Bounds on ⟨1/r₂⟩ and ⟨1/r₁₂⟩ in the lowest S state of charges −2, −1, +4 with masses 1, 3, ∞

Particles 1, 2 and 3 have charges −2, −1, +4 and masses 1, 3, ∞, and move in continuous space. With ħ = 1,
H = p₁²/2 + p₂²/6 − 8/r₁ − 4/r₂ + 2/r₁₂,
where r₁ and r₂ are measured from particle 3.
The S sector has L = 0 and even parity. Enclose ⟨1/r₂⟩ and ⟨1/r₁₂⟩ in the lowest S state of the exact problem.

Bounds and intervals are rounded outwards (lower ends down, upper ends up). Percentages come from the printed bounds.

Let E(h) be the sector's lowest level for H + hO. The exact state of H is a trial function for it, so E(h) ≤ E(0) + h⟨O⟩, and for h > 0
(E(h) − E(0))/h ≤ ⟨O⟩ ≤ (E(0) − E(−h))/h.
Both sides need lower bounds on E(±h), but only an upper bound on E(0), which Rayleigh–Ritz gives. The lower bounds are Temple's E ≥ ⟨H⟩ − σ²/(ρ − ⟨H⟩), with σ² the variance of Lehmann's optimal function. The number ρ bounds the second level of H ± hO from below. It comes from a comparison atom with a fixed centre, by Bazley's projection, which replaces 1/r₁₂ by the inverse of the matrix of r₁₂ on a few hydrogenic states. If each energy is enclosed to within δ, then for small h the interval's width is about |E″|h + 2δ/h, and the two errors balance at h = √(2δ/|E″|).

O = 1/r₂ in the S state. The functions are
ψ = P(Ω) exp(−8r₁ − 14r₂) + P(Ω − 1) exp(−11r₁ − 12r₂) + P(Ω − 1) exp(−24r₁ − 24r₂),
where each P(n) is any polynomial of degree n in r₁, r₂, r₁₂ (absent for n < 0).
h | ⟨O⟩ at Ω = 2 (18 terms, 0.1 s) | ⟨O⟩ at Ω = 4 (75 terms, 2 s) | ⟨O⟩ at Ω = 6 (196 terms, 20 s)
0.2 | [10.2, 11.5] | [10.55, 11.29] | [10.56, 11.28]
0.06 | [9.9, 11.8] | [10.80, 11.04] | [10.81, 11.04]
0.02 | [8.5, 13.2] | [10.85, 10.99] | [10.886, 10.960]
0.006 | [3, 19] | [10.82, 11.03] | [10.910, 10.936]
0.002 | [−12, 34] | [10.64, 11.21] | [10.914, 10.933]
0.0006 | [−65, 87] | [10.0, 11.9] | [10.903, 10.943]
At h = −0.002, H + hO = 0.5p₁² + (1/6)p₂² − 8/r₁ − 4.002/r₂ + 2/r₁₂. Without the repulsion its second level is 1s2s at −38.01, and projecting on 7 states gives −34.27, which rounds down to ρ = −34.3. The last column's entry at h = 0.002 comes from E(−0.002) ≥ −45.0946944, E(0) ≤ −45.0728296 and E(0.002) ≥ −45.0510016, and the others likewise from bounds that aren't shown. The Ritz functions themselves give ⟨O⟩ = 10.958, 10.923 and 10.923, uncertified. Second differences of Ritz values give |E″| ≈ 3.6, so the balance predicts h ≈ 0.16 at Ω = 2 (δ = 0.045), h ≈ 0.017 at Ω = 4 (δ = 5.5e-4) and h ≈ 0.0025 at Ω = 6 (δ = 1.1e-5).

O = 1/r₁₂ in the S state.
h | ⟨O⟩ at Ω = 2 (18 terms, 0.2 s) | ⟨O⟩ at Ω = 4 (75 terms, 3 s) | ⟨O⟩ at Ω = 6 (196 terms, 20 s)
0.2 | [4.66, 5.23] | [4.93, 5.04] | [4.934, 5.030]
0.06 | [4.1, 5.8] | [4.958, 5.005] | [4.967, 4.997]
0.02 | [2.6, 7.3] | [4.949, 5.014] | [4.976, 4.988]
0.006 | [−3, 13] | [4.88, 5.08] | [4.9787, 4.9853]
0.002 | [−18, 28] | [4.70, 5.26] | [4.975, 4.989]
0.0006 | [−71, 81] | [4.0, 5.9] | [4.963, 5.001]
At h = −0.006, H + hO = 0.5p₁² + (1/6)p₂² − 8/r₁ − 4/r₂ + 1.994/r₁₂. Without the repulsion its second level is 1s2s at −38.00, and projecting on 7 states gives −34.28, which rounds down to ρ = −34.3. The last column's entry at h = 0.006 comes from E(−0.006) ≥ −45.10274145, E(0) ≤ −45.07282969 and E(0.006) ≥ −45.04295725, and the others likewise from bounds that aren't shown. The Ritz functions themselves give ⟨O⟩ = 4.9930, 4.9820 and 4.9820, uncertified. Second differences of Ritz values give |E″| ≈ 0.48, so the balance predicts h ≈ 0.048 at Ω = 4 (δ = 5.5e-4) and h ≈ 0.0068 at Ω = 6 (δ = 1.1e-5), and is quoted only where it fits the table.

What follows, from the best two ends in each table.
10.914 ≤ ⟨1/r₂⟩ ≤ 10.933, a width of 0.17% of its midpoint. By Jensen's inequality ⟨r₂⟩ ≥ 0.0914.
4.9787 ≤ ⟨1/r₁₂⟩ ≤ 4.9853, a width of 0.13% of its midpoint. By Jensen's inequality ⟨r₁₂⟩ ≥ 0.200.